A Schur complement for the quantum dimer model on a graph of eight sites and 13 bonds

The bonds ⟨ij⟩ are 1–2, 1–3, 2–3, 2–4, 3–4, 3–5, 3–6, 4–6, 5–6, 5–7, 5–8, 6–8, 7–8. The states are the coverings of all sites by disjoint bonds. Each way of re-pairing two dimers has amplitude −t, and adds v to the energy of the covering that allows it. Enclose the lowest eigenvalue E₀ for
  (a) t = 1; v = 3
  (b) t = 3; v = 5
  (c) t = 1; v = −1

Bounds, including intermediate ones, are rounded outwards (lower ones down, upper ones up). Percentages come from the rounded numbers as printed.

(a) No off-diagonal element is positive, so by Perron–Frobenius some ground state is nonnegative and has every symmetry. The amplitudes are ψ₁ on [1–2 3–4 5–6 7–8], ψ₂ on [1–2 3–4 5–7 6–8], ψ₃ on [1–2 3–5 4–6 7–8], ψ₄ on [1–3 2–4 5–6 7–8], ψ₅ on [1–3 2–4 5–7 6–8]. On the amplitudes, H acts as
  (Hψ)₁ = 9ψ₁ − ψ₂ − ψ₃ − ψ₄
  (Hψ)₂ = −ψ₁ + 6ψ₂ − ψ₅
  (Hψ)₃ = −ψ₁ + 3ψ₃
  (Hψ)₄ = −ψ₁ + 6ψ₄ − ψ₅
  (Hψ)₅ = −ψ₂ − ψ₄ + 6ψ₅

Single out ψ₃, which has the lowest diagonal entry. Call its index a, and write Hₐₖ for the coefficient of ψₖ in (Hψ)ₐ. The block Q of the other amplitudes has no positive off-diagonal element. So for any positive vector u, it exceeds the diagonal matrix of the ratios dₖ = (Qu)ₖ/uₖ by a sum of squares. Eliminating those amplitudes then proves H ≥ E, if E is below every dₖ and Σₖ HₐₖHₖₐ/(dₖ − E) ≤ Hₐₐ − E. With u = (1, …, 1) the ratios are 7, 4, 4, 4, and E = 2.76 passes:
  1/(7 − 2.76) ≤ 0.2359 ≤ 3 − 2.76 = 0.24.

With u = (2, 1, 1, 1) the ratios are 8, 3, 3, 4, and E = 2.8 passes:
  1/(8 − 2.8) ≤ 0.1924 ≤ 3 − 2.8 = 0.2.

For an upper bound, ψ = (5, 2, 27, 2, 1) has Hψ = (14, 6, 76, 6, 2) and ⟨H⟩ = (70 + 12 + 2052 + 12 + 2)/(25 + 4 + 729 + 4 + 1) = 2148/763 ≤ 2.8153. Second-order perturbation theory, Hₐₐ − Σₖ HₐₖHₖₐ/(Hₖₖ − Hₐₐ), gives 3 − 1/6 ≈ 2.833, provably too high.

Hence 2.8 ≤ E₀ ≤ 2.8153, a gap of 8.3% of the trial energy's depth below the best unsymmetrized configuration (at 3). Numerically (uncertified) E₀ ≈ 2.8149, so the lower bound has 97% of the slack.

(b) Now
  (Hψ)₁ = 15ψ₁ − 3ψ₂ − 3ψ₃ − 3ψ₄
  (Hψ)₂ = −3ψ₁ + 10ψ₂ − 3ψ₅
  (Hψ)₃ = −3ψ₁ + 5ψ₃
  (Hψ)₄ = −3ψ₁ + 10ψ₄ − 3ψ₅
  (Hψ)₅ = −3ψ₂ − 3ψ₄ + 10ψ₅

Single out ψ₃. With u = (1, …, 1) the ratios are 9, 4, 4, 4, and E = 3.39 passes:
  9/(9 − 3.39) ≤ 1.6043 ≤ 5 − 3.39 = 1.61.

With u = (19, 16, 16, 15) the ratios are 189/19, 29/8, 29/8, 18/5, and E = 3.58 passes:
  9/(189/19 − 3.58) ≤ 1.4135 ≤ 5 − 3.58 = 1.42.

For an upper bound, ψ = (11, 9, 23, 9, 8) has Hψ = (42, 33, 82, 33, 26) and ⟨H⟩ = (462 + 297 + 1886 + 297 + 208)/(121 + 81 + 529 + 81 + 64) = 525/146 ≤ 3.5959. Second-order perturbation theory gives 5 − 9/10 = 4.1, provably too high.

Hence 3.58 ≤ E₀ ≤ 3.5959, a gap of 1.1% of the trial energy's depth below the best unsymmetrized configuration (at 5). Numerically E₀ ≈ 3.5939, so the lower bound has 87% of the slack.

(c) Now
  (Hψ)₁ = −3ψ₁ − ψ₂ − ψ₃ − ψ₄
  (Hψ)₂ = −ψ₁ − 2ψ₂ − ψ₅
  (Hψ)₃ = −ψ₁ − ψ₃
  (Hψ)₄ = −ψ₁ − 2ψ₄ − ψ₅
  (Hψ)₅ = −ψ₂ − ψ₄ − 2ψ₅

Single out ψ₁. With u = (1, …, 1) the ratios are −3, −1, −3, −4, and E = −4.57 passes:
  1/(−3 + 4.57) + 1/(−1 + 4.57) + 1/(−3 + 4.57) ≤ 1.5540 ≤ −3 + 4.57 = 1.57.

With u = (6, 3, 6, 5) the ratios are −17/6, −1, −17/6, −22/5, and E = −4.5 passes:
  1/(−17/6 + 4.5) + 1/(−1 + 4.5) + 1/(−17/6 + 4.5) ≤ 1.4858 ≤ −3 + 4.5 = 1.5.

For an upper bound, ψ = (10, 6, 3, 6, 5) has Hψ = (−45, −27, −13, −27, −22) and ⟨H⟩ = (−450 − 162 − 39 − 162 − 110)/(100 + 36 + 9 + 36 + 25) = −923/206 ≤ −4.4805. Second-order perturbation theory gives −3 − 1 − 1/2 − 1 = −5.5, provably too low.

Hence −4.5 ≤ E₀ ≤ −4.4805, a gap of 1.3% of the trial energy's depth below the best unsymmetrized configuration (at −3). Numerically E₀ ≈ −4.4812, so the lower bound has 96% of the slack.